Single positivity conditions for spinless fermions on a graph of five sites and five bonds

The c are fermion operators, and n = c†c. There are N particles. Enclose the lowest eigenvalue E₀ of
  (a) H = 3n₁n₂ + 3n₂n₃ + 3n₂n₄ + 3n₃n₄ + 3n₄n₅ + (c†₁c₂ + c†₂c₃ + c†₂c₄ + c†₃c₄ + c†₄c₅ + h.c.); N = 2
  (b) H = 8n₁n₂ + 4n₂n₃ + 8n₂n₄ + 4n₃n₄ + 8n₄n₅ − (c†₁c₂ − c†₂c₃ + c†₂c₄ − c†₃c₄ + c†₄c₅ + h.c.); N = 3

Bounds are rounded outwards (lower ones down, upper ones up). Percentages come from the rounded numbers as printed.

(a) H is unchanged by complex conjugation and the site permutation (1 5)(2 4). Average the ground state over the group that these generate, and write ≃ between operators that then have equal means. Then H ≃ 4c†₁c₂ + 4c†₂c₃ + 2c†₂c₄ + 6n₁n₂ + 6n₂n₃ + 3n₂n₄. The aim is to write this as a constant plus positive multiples of operators P with ⟨P⟩ ≥ 0. Below, |A|² is A†A. The standard conditions D, Q and G are A†A for A made of cc, c†c† and c†c, while T1 and T2 are A†A + AA† for ccc and c†cc.

With inequalities on single sites and bonds, the operators are
  P₁ = 2 − Σn ≃ 2 − 2n₁ − 2n₂ − n₃ (mean 0)
  P₂ = n₁n₂ (D)
  P₃ = |n₁(1 − n₂) + c†₁c₂|² = n₁ + n₂ − 2n₁n₂ + (c†₁c₂ + h.c.) ≃ n₁ + n₂ + 2c†₁c₂ − 2n₁n₂
  P₄ = n₂n₃ (D)
  P₅ = (1 − n₂)(1 − n₃) = 1 − n₂ − n₃ + n₂n₃ (Q)
  P₆ = |n₂(1 − n₃) + c†₂c₃|² = n₂ + n₃ − 2n₂n₃ + (c†₂c₃ + h.c.) ≃ n₂ + n₃ + 2c†₂c₃ − 2n₂n₃
  P₇ = n₂n₄ (D)
  P₈ = (1 − n₂)(1 − n₄) = 1 − n₂ − n₄ + n₂n₄ ≃ 1 − 2n₂ + n₂n₄ (Q)
  P₉ = |n₂(1 − n₄) + c†₂c₄|² = n₂ + n₄ − 2n₂n₄ + (c†₂c₄ + h.c.) ≃ 2n₂ + 2c†₂c₄ − 2n₂n₄
Then 2H ≃ 2P₁ + 20P₂ + 4P₃ + 18P₄ + 2P₅ + 4P₆ + 7P₇ + 3P₈ + 2P₉ − 9, so E₀ ≥ −9/2 = −4.5.

Allowing triangles too, the new operators are
  P₁₀ = (1 − n₁)(1 − n₂) = 1 − n₁ − n₂ + n₁n₂ (Q)
  P₁₁ = |c₂ + c₃ + c₄|² = n₂ + n₃ + n₄ + (c†₂c₃ + c†₂c₄ + c†₃c₄ + h.c.) ≃ 2n₂ + n₃ + 4c†₂c₃ + 2c†₂c₄
  P₁₂ = n₂n₃n₄ + (1 − n₂)(1 − n₃)(1 − n₄) = 1 − n₂ − n₃ − n₄ + n₂n₃ + n₂n₄ + n₃n₄ ≃ 1 − 2n₂ − n₃ + 2n₂n₃ + n₂n₄ (T1)
Then H ≃ 8P₂ + 2P₃ + 4P₄ + 2P₇ + 2P₁₀ + P₁₁ + P₁₂ − 3, so E₀ ≥ −3.

For an upper bound, take the state (unnormalized; a ket lists its sites' occupations, and its own creation operators stand in the order of those sites):
  2|10100⟩ − 4|10010⟩ + 4|10001⟩ − |01100⟩ + 2|01010⟩ − 4|01001⟩ − |00110⟩ + 2|00101⟩ on sites 1, 2, 3, 4 and 5, with ⟨c†₁c₂⟩ = ⟨c†₄c₅⟩ = −13/31, ⟨c†₂c₃⟩ = ⟨c†₃c₄⟩ = −5/31, ⟨c†₂c₄⟩ = −1/62, ⟨n₁n₂⟩ = ⟨n₄n₅⟩ = 0, ⟨n₂n₃⟩ = ⟨n₃n₄⟩ = 1/62, ⟨n₂n₄⟩ = 2/31
This gives 4·(−13/31) + 4·(−5/31) + 2·(−1/62) = −73/31 from the hopping and 6·(1/62) + 3·(2/31) = 9/31 from the interaction. So ⟨H⟩ = −64/31 ≤ −2.0645.

Hence −3 ≤ E₀ ≤ −2.0645, a gap of 40% of the energy that the trial state gains by hopping (2.355). Numerically (uncertified) E₀ ≈ −2.0941, so the lower bound has 97% of the slack.

(b) Average as before. Then H ≃ −4c†₁c₂ + 4c†₂c₃ − 2c†₂c₄ + 16n₁n₂ + 8n₂n₃ + 8n₂n₄.

With inequalities on single sites and bonds, the operators are
  P₁ = Σn − 3 ≃ −3 + 2n₁ + 2n₂ + n₃ (mean 0)
  P₂ = (1 − n₁)(1 − n₂) = 1 − n₁ − n₂ + n₁n₂ (Q)
  P₃ = |n₁(1 − n₂) − 3c†₁c₂|² = n₁ + 9n₂ − 10n₁n₂ − (3c†₁c₂ + h.c.) ≃ n₁ + 9n₂ − 6c†₁c₂ − 10n₁n₂
  P₄ = n₂n₃ (D)
  P₅ = (1 − n₂)(1 − n₃) = 1 − n₂ − n₃ + n₂n₃ (Q)
  P₆ = |2n₂(1 − n₃) + c†₂c₃|² = 4n₂ + n₃ − 5n₂n₃ + (2c†₂c₃ + h.c.) ≃ 4n₂ + n₃ + 4c†₂c₃ − 5n₂n₃
  P₇ = |3n₂(1 − n₃) + c†₂c₃|² = 9n₂ + n₃ − 10n₂n₃ + (3c†₂c₃ + h.c.) ≃ 9n₂ + n₃ + 6c†₂c₃ − 10n₂n₃
  P₈ = n₂n₄ (D)
  P₉ = |n₂(1 − n₄) − c†₂c₄|² = n₂ + n₄ − 2n₂n₄ − (c†₂c₄ + h.c.) ≃ 2n₂ − 2c†₂c₄ − 2n₂n₄
Then 21H ≃ 231P₁ + 476P₂ + 14P₃ + 33P₄ + 250P₅ + 15P₆ + 4P₇ + 210P₈ + 21P₉ − 33, so E₀ ≥ −11/7 ≥ −1.5715.

Allowing triangles too, the new operators are
  P₁₀ = n₁n₂ (D)
  P₁₁ = |n₁(1 − n₂) − 5c†₁c₂|² = n₁ + 25n₂ − 26n₁n₂ − (5c†₁c₂ + h.c.) ≃ n₁ + 25n₂ − 10c†₁c₂ − 26n₁n₂
  P₁₂ = |5n₂(1 − n₃) + c†₂c₃|² = 25n₂ + n₃ − 26n₂n₃ + (5c†₂c₃ + h.c.) ≃ 25n₂ + n₃ + 10c†₂c₃ − 26n₂n₃
  P₁₃ = n₂n₃n₄ + (1 − n₂)(1 − n₃)(1 − n₄) = 1 − n₂ − n₃ − n₄ + n₂n₃ + n₂n₄ + n₃n₄ ≃ 1 − 2n₂ − n₃ + 2n₂n₃ + n₂n₄ (T1)
Then 10H ≃ 88P₁ + 182P₂ + 5P₃ + 8P₈ + 10P₉ + 54P₁₀ + P₁₁ + 4P₁₂ + 92P₁₃ − 10, so E₀ ≥ −1.

For an upper bound, take the state:
  |11001⟩ − |10110⟩ − 6|10101⟩ + |10011⟩ − |01101⟩ on sites 1, 2, 3, 4 and 5, with ⟨c†₁c₂⟩ = ⟨c†₄c₅⟩ = 3/20, ⟨c†₂c₃⟩ = ⟨c†₃c₄⟩ = −3/20, ⟨c†₂c₄⟩ = ⟨n₁n₂⟩ = ⟨n₂n₃⟩ = ⟨n₃n₄⟩ = ⟨n₄n₅⟩ = 1/40, ⟨n₂n₄⟩ = 0
This gives −4·(3/20) + 4·(−3/20) − 2·(1/40) = −5/4 from the hopping and 24·(1/40) = 3/5 from the interaction. So ⟨H⟩ = −0.65.

Hence −1 ≤ E₀ ≤ −0.65, a gap of 28% of the energy that the trial state gains by hopping (1.25). Numerically E₀ ≈ −0.7156, so the lower bound has 81% of the slack.